Temple's bound for H₇⁶⁺ as a piece of the diamond lattice

Nuclei 1–7, each of charge 1, are fixed at (0,0,0), (0,2,2), (1,1,1), (2,2,0), (2,4,2), (3,3,1) and (4,4,0), in units of 1/√3. An electron in ℝ³, at distances r₁, …, r₇ from them, has H = −½Δ − 1/r₁ − … − 1/r₇ in atomic units. We enclose its ground energy E from a trial function's mean ⟨H⟩ and variance σ².

Bounds are rounded outwards (lower ones down, upper ones up), and gaps come from the printed numbers. Each basis's ⟨H⟩ and Eckart's numerator are rounded up, and ρ and Eckart's denominator down.

The point group Cs makes the sites within {1,7}, {2,5} and {3,6} equivalent. The distances, which the sums use unrounded, are
site | to 1 | to 2 | to 3 | to 4 | to 5 | to 6 | to 7 | others' charge/distance, summed | ⟨H⟩ in its 1s orbital
1 | 0 | 1.63 | 1 | 1.63 | 2.83 | 2.52 | 3.27 | 3.28 | −3.37
2 | 1.63 | 0 | 1 | 1.63 | 1.63 | 1.91 | 2.83 | 3.71 | −3.72
3 | 1 | 1 | 0 | 1 | 1.91 | 1.63 | 2.52 | 4.53 | −4.12
4 | 1.63 | 1.63 | 1 | 0 | 1.63 | 1 | 1.63 | 4.45 | −4.16

The ground state has no node, so the group leaves it unchanged, and all trial functions below are invariant too. If ρ is at most the next level of that symmetry, then ⟨(H−E)(H−ρ)⟩ ≥ 0, so E ≥ ⟨H⟩ − σ²/(ρ − ⟨H⟩) once ⟨H⟩ < ρ. Birman–Schwinger with N Sturmian shells on each of the 7 sites and a bounded tail certifies these floors under the first three such levels:
N | lowest | second | third | time
2 | −5.73 | −4.68 | −4.60 | 30 ms
4 | −5.11 | −3.64 | −3.22 | 40 ms
6 | −5.07 | −3.57 | −3.07 | 0.1 s
8 | −5.07 | −3.56 | −3.07 | 0.9 s
10 | −5.059 | −3.548 | −3.060 | 3.1 s
So take ρ = −3.55.

As a first trial function u, add up
−e^(−0.3rᵢ²) + 2e^(−2.5rᵢ²) for i = 1,7;
4e^(−2.5rᵢ²) for i = 2,5;
2e^(−0.3rᵢ²) + 9e^(−2.5rᵢ²) for i = 3,6;
2e^(−0.3r₄²) + 10e^(−2.5r₄²).
With T = −½Δ and V = T − H, normalized u has ⟨T⟩ = 1.15, ⟨V⟩ = 6.03, ‖Tu‖² = 4.24, 2⟨Tu,Vu⟩ = 18.71 and ⟨V²⟩ = 40.08. So ⟨H⟩ is in [−4.89, −4.88] and σ² = ‖Hu‖² − ⟨H⟩² ≈ 4.24 − 18.71 + 40.08 − 23.82, from unrounded integrals, is at most 1.79, which gives E ≥ −4.89 − 1.79/1.33 ≥ −6.24.

Now give each site Gaussians with exponents 0.06×2.5ʲ, j = 0–31 for s, 1–10 for p, 1–6 for d and 2–4 for f, and keep their combinations of that symmetry; the interval integrals take 21 s. Temple uses the Ritz vector, and Lehmann's bound is Temple's maximized over the basis, which grows in j or in angular momentum, whichever gives the smaller σ². The split is the percentage of σ² within 0.08 of a site, from 0.08 to 0.8, and beyond 0.8 (uncertified).
basis | size | ⟨H⟩ | σ² ≤ | split | Temple | Lehmann | its gap/(−E)
s, j≤3 | 16 | −4.948 | 1.48 | 37/52/11 | −6.01 | −5.92 | 19%
s, j≤6 | 28 | −5.012 | 0.732 | 66/27/7 | −5.52 | −5.47 | 9.1%
s, j≤10 | 44 | −5.013 | 0.292 | 34/47/19 | −5.22 | −5.19 | 3.5%
sp, j≤10 | 154 | −5.0550 | 0.109 | 89/8/3 | −5.128 | −5.125 | 1.4%
sp, j≤15 | 174 | −5.0550 | 0.0219 | 47/36/17 | −5.070 | −5.068 | 0.26%
spd, j≤15 | 282 | −5.05612 | 0.0110 | 93/5/2 | −5.0635 | −5.0631 | 0.14%
spd, j≤20 | 302 | −5.05612 | 0.00185 | 57/28/15 | −5.0574 | −5.0573 | 0.023%
spd, j≤25 | 322 | −5.056129 | 0.000941 | 17/54/29 | −5.05676 | −5.05661 | 0.0095%
spdf, j≤25 | 397 | −5.056162 | 0.000219 | 50/38/12 | −5.05631 | −5.05630 | 0.0027%
spdf, j≤31 | 421 | −5.0561626 | 0.000122 | 10/69/21 | −5.056244 | −5.056234 | 0.0014%
In the last row Temple's bound is 0.000122/1.51 ≈ 8.1×10⁻⁵ under ⟨H⟩, and beats the Sturmian floor −5.059.

Raising the top exponent from 55879 to 5.5×10⁶ divides σ² by 5.9 and lifts Temple's bound by 0.0061, while the unrounded ⟨H⟩ moves by 7×10⁻⁹. A missing cusp costs variance in proportion to (charge × ψ)² at the site. The best ψ has |ψ| = 0.18 at {1,7}, |ψ| = 0.31 at {2,5}, |ψ| = 0.58 at {3,6} and |ψ| = 0.64 at {4}, which, counting every site, predicts shares of 5%, 14%, 50% and 31%; within 0.08 of the sites, the row spd, j≤15 has 5%, 15%, 50% and 30% (rounded to total 100%).

Leaving out some of the 421 functions moves the two unrounded bounds as follows:
left out | ⟨H⟩ rises by | Lehmann falls by
j>10 | 6.4×10⁻⁶ | 0.062
exponents up to 0.15 | 2.3×10⁻⁷ | 1.6×10⁻⁶
p | 0.00047 | 0.0066
d | 0.00028 | 0.0019
f | 3.4×10⁻⁵ | 0.00031
those on {1,7} | 0.0014 | 0.0066
those on {2,5} | 0.0042 | 0.0037
those on {3,6} | 0.015 | 0.22
those on {4} | 0.0077 | 0.012

With ρ = −4.68 from N = 2, Temple's last gap would be 0.00032 in place of 8.1×10⁻⁵. Ignoring symmetry, ρ couldn't exceed the first excited level, about −4.155 (uncertified), which would widen the gap at least 1.6-fold. Lehmann's method with two levels under ρ = −3.06 gives E ≥ −5.056216. Its floor for the second level of this symmetry, with the second Ritz value, puts that level in [−3.54439, −3.54424], which is [1.51177, 1.51198] above E. By Eckart's inequality, at most (⟨H⟩ − E)/(ρ − E) ≤ 5.4×10⁻⁵/1.50 ≤ 3.6×10⁻⁵ of the last Ritz vector's squared norm lies outside the true state. Altogether −5.056216 ≤ E ≤ −5.0561626.